Is the CCSD density matrix that of any state? Dimethyl disulfide (CH₃SSCH₃) with C1–H2 at 2.2 Å, (6e, 6o)

The model geometry is C2, with these bond lengths in Å: C1–S1, C2–S2 1.83; S1–S2 2.03; C1–H1, C2–H4 1.08; C1–H2, C2–H6 1.09; C1–H3, C2–H5 1.08. Angles: S2–S1–C1 102°, H1–C1–S1 109°, H2–C1–S1 110°, H3–C1–S1 106°. Dihedrals: C2–S2–S1–C1 90°, S2–S1–C1–H1 56°, H2–C1–S1–S2 −65°, H3–C1–S1–S2 175°. From there C1–H2 is set to 2.2 Å, the pieces moving rigidly. H is the Coulomb Hamiltonian of 6 electrons in the 6 natural orbitals of a singlet CASSCF/6-31G solution, with 22 inner orbitals kept full. This finite model is defined by its integrals in double precision, and its lower bounds say nothing about the continuum.

Orbitals (main atomic weights):
1: σ(C2–H6); C2 2p 47%, H6 1s 42%
2: σ(C1–H1); C1 2p 43%, H1 1s 41%
3: σ(C1–H2); H2 1s 51%, C1 2p 40%
4: σ*(C1–H2); H2 1s 48%, C1 2p 41%
5: σ*(C1–H1); H1 1s 55%, C1 2p 29%
6: σ*(C2–H6); H6 1s 55%, C2 2p 29%

The determinant Φ with occupations |222000⟩ lies at −873.9409 hartree. E is H's lowest singlet eigenvalue, in millihartree (mEh) from there, and −E will be called the correlation energy. Which positivity conditions do the CCSD moments break, and does that take the CCSD energy below E?

Energy bounds are rounded outwards (lower ones down, upper ones up), and the Hartree–Fock, MP2, CCSD and CCSD(T) energies towards E. The bounds' gaps, and the percentages that follow, come from the printed numbers.

⟨H⟩ is linear in the one- and two-electron density matrices (the moments), so its minimum under conditions that every state obeys is a lower bound, here certified in interval arithmetic. The minimizing moments are called the optimum. With annihilators a, occupations n = a†a and their total N, ⟨B†B⟩ ≥ 0 for any linear combination B of monomials aa (D), a†a† (Q) or a†a (G). For aaa (T1) or a†aa (T2), the three-electron terms cancel in ⟨B†B + BB†⟩ ≥ 0. The moments are spin-invariant, and obey the sum rules ⟨X(N − 6)⟩ = ⟨XS_z⟩ = 0 for X = 1 or a†a.

Full CI (175 singlet functions) gives a state Ψ with the leading weights |222000⟩ 0.830, |220200⟩ 0.151, |022002⟩ 0.0073, |202020⟩ 0.0067, |020202⟩ 0.0013, |211110⟩ 0.0013. Ψ proves E ≤ −109.671 and is numerically exact, so a lower bound's gap to that is its own slack. MP2, CCSD (iterated from the CISD amplitudes) and CCSD(T) are floating-point values for the same H, on the restricted Hartree–Fock solution that Φ relaxes to. Its HOMO–LUMO gap is 0.42 hartree. In mEh from Φ, it lies at −0.306, MP2 at −61.625, CCSD at −109.326 and CCSD(T) at −109.580.

The CCSD moments are symmetrized matrix elements between its left (Λ) and right states. They obey the sum rules and give its energy, but since the two states differ, squares need not be positive. Like the optima, they are uncertified. In this selection, n with no arrow counts both spins.
rounded mean of | Ψ | CCSD | DQG+T1+T2 | DQG
n₁ | 1.982 | 1.982 | 1.982 | 1.982
n₂ | 1.981 | 1.982 | 1.981 | 1.979
n₃ | 1.691 | 1.693 | 1.691 | 1.690
n₄ | 0.309 | 0.307 | 0.309 | 0.311
n₅ | 0.019 | 0.018 | 0.019 | 0.020
n₆ | 0.018 | 0.018 | 0.018 | 0.018
a†₄↑a†₄↓a₃↓a₃↑ | −0.360 | −0.359 | −0.360 | −0.361
a†₆↑a†₆↓a₁↓a₁↑ | −0.093 | −0.093 | −0.093 | −0.093
a†₅↑a†₅↓a₂↓a₂↑ | −0.089 | −0.089 | −0.089 | −0.092

An eigenvalue is the least value of a condition's mean square over B with coefficients of norm 1. For the CCSD moments:
condition | eigenvalue | its operator B
D | −0.00016 | 0.56 a₅↓a₄↑ − 0.56 a₅↑a₄↓ + 0.52 a₅↓a₅↑ + 0.27 a₄↓a₄↑ + 0.12 a₃↓a₃↑ + …
Q | −0.00015 | 0.55 a†₂↑a†₃↓ − 0.55 a†₂↓a†₃↑ − 0.53 a†₂↑a†₂↓ − 0.31 a†₃↑a†₃↓ − 0.14 a†₄↑a†₄↓ + …
G | −0.00034 | 0.56 a†₂↑a₅↑ + 0.56 a†₂↓a₅↓ − 0.35 a†₃↑a₄↑ − 0.35 a†₃↓a₄↓ − 0.14 a†₄↑a₃↑ + …
T1 | −0.00002 | 0.47 a₅↓a₄↑a₂↑ − 0.39 a₅↑a₄↓a₂↑ − 0.36 a₄↓a₄↑a₂↑ + 0.35 a₄↓a₄↑a₃↑ + 0.35 a₅↓a₅↑a₂↑ + …
T2 | −0.00085 | 0.50 n₄↓a₃↑ + 0.49 n₄↑a₃↑ − 0.48 a†₃↓a₄↓a₄↑ − 0.34 n₃↓a₃↑ + 0.16 n₅↑a₃↑ + …

CCSD violates Q, for example on orbitals 2 [σ(C1–H1)], 3 [σ(C1–H2)] and 4 [σ*(C1–H2)]. Take B₁ = a†₄↑a†₄↓, B₂ = a†₃↑a†₃↓ and B₃ = a†₂↑a†₃↓.
rounded mean of | Ψ | CCSD
B₁†B₁ = (1−n₄↑)(1−n₄↓) = 1 − n₄↑ − n₄↓ + n₄↑n₄↓ | 0.844430 | 0.845390
B₂†B₂ = (1−n₃↑)(1−n₃↓) = 1 − n₃↑ − n₃↓ + n₃↑n₃↓ | 0.153707 | 0.152812
B₃†B₃ = (1−n₂↑)(1−n₃↓) = 1 − n₂↑ − n₃↓ + n₂↑n₃↓ | 0.002161 | 0.000782
B₁†B₂ = a₄↓a₄↑a†₃↑a†₃↓ = a†₃↑a†₃↓a₄↓a₄↑ | −0.360070 | −0.359387
B₁†B₃ = a₄↓a₄↑a†₂↑a†₃↓ = a†₂↑a†₃↓a₄↓a₄↑ | 0.001739 | 0.002592
B₂†B₃ = −(1 − n₃↓)a†₂↑a₃↑ | −0.000436 | −0.000901
For B = 3B₁ + 7B₂ − 2B₃, the last column gives ⟨B†B⟩ = 9×0.845390 + 49×0.152812 + 4×0.000782 − 42×0.359387 − 12×0.002592 + 28×0.000901 = −0.000704, against 0.008557 in Ψ.

CCSD violates G, for example on orbitals 2 [σ(C1–H1)], 3 [σ(C1–H2)], 4 [σ*(C1–H2)] and 5 [σ*(C1–H1)]. Take B₁ = a†₄↑a₂↓, B₂ = a†₂↑a₅↓ and B₃ = a†₃↑a₅↓.
rounded mean of | Ψ | CCSD
B₁†B₁ = n₂↓(1−n₄↑) = n₂↓ − n₂↓n₄↑ | 0.838003 | 0.837685
B₂†B₂ = (1−n₂↑)n₅↓ = n₅↓ − n₂↑n₅↓ | 0.008614 | 0.008533
B₃†B₃ = (1−n₃↑)n₅↓ = n₅↓ − n₃↑n₅↓ | 0.001925 | 0.000534
B₁†B₂ = a†₂↓a₄↑a†₂↑a₅↓ = −a†₂↑a†₂↓a₅↓a₄↑ | −0.011878 | −0.011466
B₁†B₃ = a†₂↓a₄↑a†₃↑a₅↓ = a†₂↓a†₃↑a₅↓a₄↑ | 0.019254 | 0.018719
B₂†B₃ = −n₅↓a†₃↑a₂↑ | 0.000725 | 0.000779
For B = B₁ + 5B₂ − 38B₃, the last column gives ⟨B†B⟩ = 0.837685 + 25×0.008533 + 1444×0.000534 − 10×0.011466 − 76×0.018719 − 380×0.000779 = −0.011218, against 1.975469 in Ψ.

The lower bounds L are:
conditions | L | gap over −E | seconds
DQ | −160.448 | 46% | 0.05
DQG | −111.217 | 1.4% | 0.1
DQG+T1 | −109.763 | 0.084% | 0.2
DQG+T1+T2 | −109.674 | 0.0027% | 1.2
Each comes with an identity ⟨H⟩ − L = a sum of squares, which holds for any moments that obey the sum rules. Split by condition, the certificates found give, in mEh:
certificate | moments | D | Q | G | T1 | T2 | rounding | ⟨H⟩ − L
DQ | Ψ | 26.929 | 23.847 | – | – | – | 0.001 | 50.777
DQ | CCSD | 27.061 | 24.060 | – | – | – | 0.001 | 51.122
DQG | Ψ | 0.381 | 0.118 | 1.046 | – | – | 0.001 | 1.546
DQG | CCSD | 0.291 | 0.113 | 1.487 | – | – | 0.000 | 1.891
DQG+T1 | Ψ | 0.011 | 0.012 | 0.033 | 0.035 | – | 0.001 | 0.092
DQG+T1 | CCSD | 0.033 | 0.012 | 0.218 | 0.175 | – | −0.001 | 0.437
DQG+T1+T2 | Ψ | 0.000 | 0.000 | 0.001 | 0.000 | 0.001 | 0.001 | 0.003
DQG+T1+T2 | CCSD | 0.015 | 0.002 | 0.005 | 0.038 | 0.288 | 0.000 | 0.348

CCSD is at least 0.345 mEh above E (about 0.31% of −E), although no state has its moments. CCSD(T) is at least 0.091 mEh above E (about 0.083% of −E). MP2 is at least 48.046 mEh above E (about 44% of −E).